A lower bound from overlapping impurity models for an acyclic C₁₄H₁₆ dication in the Hubbard model

The neutral parent is C₁₄H₁₆, with the SMILES C=CC=C(C=C)C(=C)C=C(C=C)C=C. Its 14 carbons, numbered in that order, have one π orbital each, and the 13 bonds are 1–2–3–4–5–6, 7–8, 9–10–11–12, 13–14, 4–7, 7–9 and 10–13. The Hamiltonian is H = −t Σ hᵢⱼ + U Σ nᵢ↑nᵢ↓, where hᵢⱼ = Σσ (c†ᵢσ cⱼσ + h.c.) hops along a bond. Here t = 1 and U = 1.5, so energies are in units of t.

We bound E₀, the lowest energy of this finite lattice model with 12 π electrons, by writing H as small impurity models plus free electrons.

Bounds are rounded outwards (lower ones down, upper ones up). Gaps and their percentages come from the printed numbers.

The Hückel levels are ±2.209, ±1.890, ±1.380, ±1.148, ±1, ±0.472 and ±0.320, so 12 free electrons close a shell below a gap of 0.152. The best determinant found, with Sᶻ = 1, gives −12.357 and a matrix-product state of bond dimension 320 gives E₀ ≤ −12.866. The difference, 0.509, serves as the correlation energy.

Let P be the spin-summed density matrix of free electrons at a temperature τ. For τ = 0.5, the best of seven tried for single atoms, the chemical potential is −0.35 and the occupations, each rounded from its full value, are 1.95, 1.91, 1.77, 1.66, 1.57, 1.12, 0.97, 0.41, 0.32, 0.13, 0.09, 0.06, 0.02 and 0.01. In P, atom i is tied to just one other orbital, its bath fᵢ ∝ Σ Pᵢⱼcⱼ over j ≠ i. Since 1.5n↑n↓ = 0.75(n − 1)² + 0.75(n − 1), we take from H, for each atom, the two-orbital piece 0.75(nᵢ − 1)² − vΣσ(c†ᵢσfᵢσ + h.c.) + a(nᵢ − 1) + b(Σσ f†ᵢσfᵢσ − 1), with fᵢ normalized. What remains has no interaction, and the lowest energies of all the parts add up to a lower bound, although the fᵢ overlap. A piece's lowest energy is taken over all electron numbers. Below, fᵢ is row i of 100P, rounded and without its smallest entries, for the first of the equivalent atoms; v, a and b are tuned; and the slack is the piece's mean in the symmetry-averaged trial state less its bound.

atoms | fᵢ ∝ | v | a | b | energy ≥ | slack
1 | 63c₂ + 10c₃ − 9c₄ − 3c₅ | 0.32 | 0.66 | 0.21 | −0.4139 | 0.078
2 | 63c₁ + 54c₃ − 7c₅ − 6c₇ + 5c₄ − 3c₆ | 0.59 | 0.58 | 0.41 | −0.8695 | 0.039
3 | 54c₂ + 50c₄ + 10c₁ − 9c₆ − 7c₈ − 6c₉ + 5c₅ + 4c₇ | 0.37 | 0.59 | 0.26 | −0.4799 | 0.081
4 | 50c₃ + 48c₅ + 42c₇ − 9c₁ + 8c₆ + 6c₈ + 5c₂ − 5c₁₀ + 4c₉ | 0.43 | 0.57 | 0.33 | −0.5765 | 0.075
5 | 64c₆ + 48c₄ − 7c₂ − 7c₈ − 6c₉ + 5c₃ − 3c₁ + 3c₇ | 0.55 | 0.52 | 0.34 | −0.7944 | 0.044
6 | 64c₅ − 9c₃ + 8c₄ − 7c₇ − 3c₂ − 3c₈ | 0.34 | 0.63 | 0.23 | −0.4387 | 0.057
7 | 57c₈ + 49c₉ + 42c₄ − 7c₆ − 6c₂ − 6c₁₁ − 6c₁₃ + 4c₃ + 4c₁₀ + 3c₅ | 0.66 | 0.68 | 0.49 | −1.0048 | 0.039
8 | 57c₇ + 9c₉ − 7c₃ − 7c₅ − 7c₁₀ + 6c₄ − 3c₆ | 0.24 | 0.71 | 0.14 | −0.3073 | 0.058
9 | 50c₁₀ + 49c₇ + 9c₈ − 9c₁₂ − 9c₁₄ − 6c₃ − 6c₅ + 5c₁₁ + 5c₁₃ + 4c₄ | 0.33 | 0.64 | 0.22 | −0.4251 | 0.100
10 | 50c₉ + 47c₁₁ + 47c₁₃ − 7c₈ + 7c₁₂ + 7c₁₄ − 5c₄ + 4c₇ | 0.49 | 0.59 | 0.4 | −0.6844 | 0.071
11, 13 | 64c₁₂ + 47c₁₀ − 8c₁₄ − 6c₇ + 5c₉ + 4c₁₃ | 0.54 | 0.55 | 0.43 | −0.7715 | 0.047
12, 14 | 64c₁₁ − 9c₉ − 8c₁₃ + 7c₁₀ − 4c₁₄ | 0.39 | 0.62 | 0.28 | −0.5174 | 0.051

The 14 pieces add up to at least −8.5723. H's one-body matrix less theirs has eigenvalues e = −2.1773, −1.8499, −1.3677, −1.1326, −1.0187, −0.8426, −0.8378, −0.8344, −0.8116, −0.8004, −0.7304, −0.6214, −0.1669 and 0.2317, and the remainder is Σ e(n − 1) over those orbitals, plus (U/2)(12 − 14) = −1.5. With 12 electrons Σ e(n − 1) is at least −3.818, so E₀ ≥ −1.5 − 3.818 − 8.5723 = −13.8903. The 14 pieces' slacks add up to 0.838, which is 82% of the 1.0243 between this and the upper bound. The pieces take so much hopping that the gap at the Fermi level shrinks from 0.152 to almost nothing in the remainder.

With P unrounded, τ sets how far the baths reach. A piece can also be a bond with its baths (orthogonalized to it and each other), any one-body terms and tuned shares of U. Each bound is found and verified in about 0.3 s for atoms and 1.1 s for bonds, and gaps are shares of the correlation energy.

τ | neighbours' share of Σ Pᵢⱼ², i ≠ j | E₀ ≥ from 14 atoms | gap | E₀ ≥ from 13 bonds | gap
0.1 | 88% | −14.129 | 248% | −13.256 | 77%
0.2 | 90% | −13.932 | 209% | −13.242 | 74%
0.3 | 93% | −13.871 | 197% | −13.232 | 72%
0.5 | 96% | −13.868 | 197% | −13.235 | 72%
0.7 | 98% | −13.931 | 209% | −13.256 | 77%
1 | 99% | −14.021 | 227% | −13.298 | 85%
2 | 99.8% | −14.113 | 245% | −13.356 | 96%

At τ = 0.3, the 15 connected triples with their baths (up to six orbitals, 45 s) give E₀ ≥ −13.006, a gap of 28%. Without baths, the bounds and gaps are −16.199 (655%) for atoms, −14.728 (366%) for bonds, −13.789 (181%) for triples and −13.422 (109%) for connected sets of four. At best, −13.006 ≤ E₀ ≤ −12.866. At other U, the best of those temperatures give:

U | best determinant | E₀ ≤ | τ | E₀ ≥ from atoms | gap | τ | E₀ ≥ from bonds | gap
0.5 | −14.880 | −14.949 | 0.1 | −15.299 | 507% | 0.1 | −15.024 | 109%
1 | −13.587 | −13.841 | 0.3 | −14.522 | 268% | 0.1 | −14.050 | 82%
2 | −11.179 | −12.018 | 0.5 | −13.296 | 152% | 0.5 | −12.504 | 58%
4 | −7.707 | −9.607 | 1 | −11.755 | 113% | 1 | −10.421 | 43%
8 | −5.261 | −7.311 | 2 | −10.496 | 155% | 1 | −8.458 | 56%